Diffusion coefficient of Metropolis Kawasaki dynamics of a lattice gas with nearest-neighbour attraction

Each site of an infinite chain is empty (0) or holds a particle (1). Strings of adjacent sites change at these rates:
0100 ⇌ 0010: 1 both ways
0101 ⇌ 0011: 1 forward, 1/9 back
1100 ⇌ 1010: 1/9 forward, 1 back
1101 ⇌ 1011: 1 both ways
The equilibrium is a Markov chain along the line, in which 1 follows 0 with probability 1/4 and 0 follows 1 with probability 1/4. Particles are conserved, so there is no gap: if nothing else is conserved, hydrodynamics predicts that a wave of small wave number k relaxes at the rate Dk². Bound the Green–Kubo coefficient D.

Bounds are rounded outwards (lower ones down, upper ones up). Percentages come from the printed bounds, and the one after “at least” is rounded down.

The density is 1/2, and the particle number's variance per site is χ = (1/4)(3/2)/(1/2) = 3/4. By the Varadhan–Spohn formula, Dχ is the infimum of ΣPc(d + δG)². The sum is over the forward moves, of probability P, rate c and particle displacement d, and δG is the change in any weighted count G of local patterns. G = 0 gives Dχ ≤ (3/128) + (1/128) + (9/128)(1/9) + (3/128) = 1/16, so D ≤ 1/12.

Upper bounds. Let N count a pattern, with * for any site. Scaling one count optimally removes b²/A, where b = ΣPc·d·δG and A = ΣPc·δG². For G = N(1*11) − N(11*1), the flux Pc splits by (d, δG) as (1, −1): 169/16384, (1, 0): 585/16384, (1, 1): 243/16384, (1, 2): 27/16384. The distinct gains from a pattern of up to 4 sites that contains no 0, alone or less its mirror image:
G | b | A | D ≤
N(1*11) | 1/256 | 83/4096 | 0.08233
N(1*11) − N(11*1) | 1/128 | 65/2048 | 0.08077

Lower bounds. Take other reversible rates a, of either sign, on the same moves, such that forward minus backward rates in a window equal h(window less its last site) − h(window less its first). Then ΣPa·δG = 0 for every G, and Cauchy–Schwarz gives Dχ ≥ (ΣPad)²/Σ(Pa²/c).
With each rule padded to 4 sites, take a = 5 for 0100→0010, 9 for 0101→0011, 1 for 1100→1010, 5 for 1101→1011. Then h = 5[*1*] − 4[*11] − 4[1*1] − 4[11*] + 8[111], where brackets test a pattern. So Dχ ≥ (3/8)²/(39/16), and D ≥ 1/13.
With each rule padded to 6 sites, take a = 21 for 001000→000100, 20 for 001001→000101, 20 for 101000→100100, 19 for 101001→100101, 27 for 001010→000110, 36 for 001011→000111, 18 for 101010→100110, 27 for 101011→100111, 3 for 011000→010100, 2 for 011001→010101, 4 for 111000→110100, 3 for 111001→110101, 19 for 011010→010110, 20 for 011011→010111, 20 for 111010→110110, 21 for 111011→110111. Then h = 21[**1**] − [**1*1] − 18[**11*] + 2[**111] + [*1**1] − 7[*1*1*] − 10[*1*11] − 18[*11**] + 26[*111*] + 8[*1111] + [1**1*] − [1*1**] − 8[1*1*1] + 8[1*111] − 10[11*1*] + 8[11*11] + 2[111**] + 8[111*1] + 8[1111*] − 16[11111]. So Dχ ≥ (93/64)²/(4569/128), and D ≥ 0.07887.

Optimizing over all patterns, or all such rates, within a window:
sites | independent choices of a | D ≥ | D ≤ | seconds
2 | – | – | 0.08334 | <0.01
3 | – | – | 0.08334 | <0.01
4 | 2 | 0.07692 | 0.08077 | <0.01
5 | – | – | 0.08025 | 0.01
6 | 4 | 0.07889 | 0.08008 | 0.03
7 | – | – | 0.08001 | 0.1
8 | 10 | 0.07953 | 0.07998 | 0.6
10 | 32 | 0.07975 | – | 2

So 0.07975 ≤ D ≤ 0.07998, a width of 0.29% of the upper bound. The uncorrelated estimate G = 0 is too high by at least 4.1%.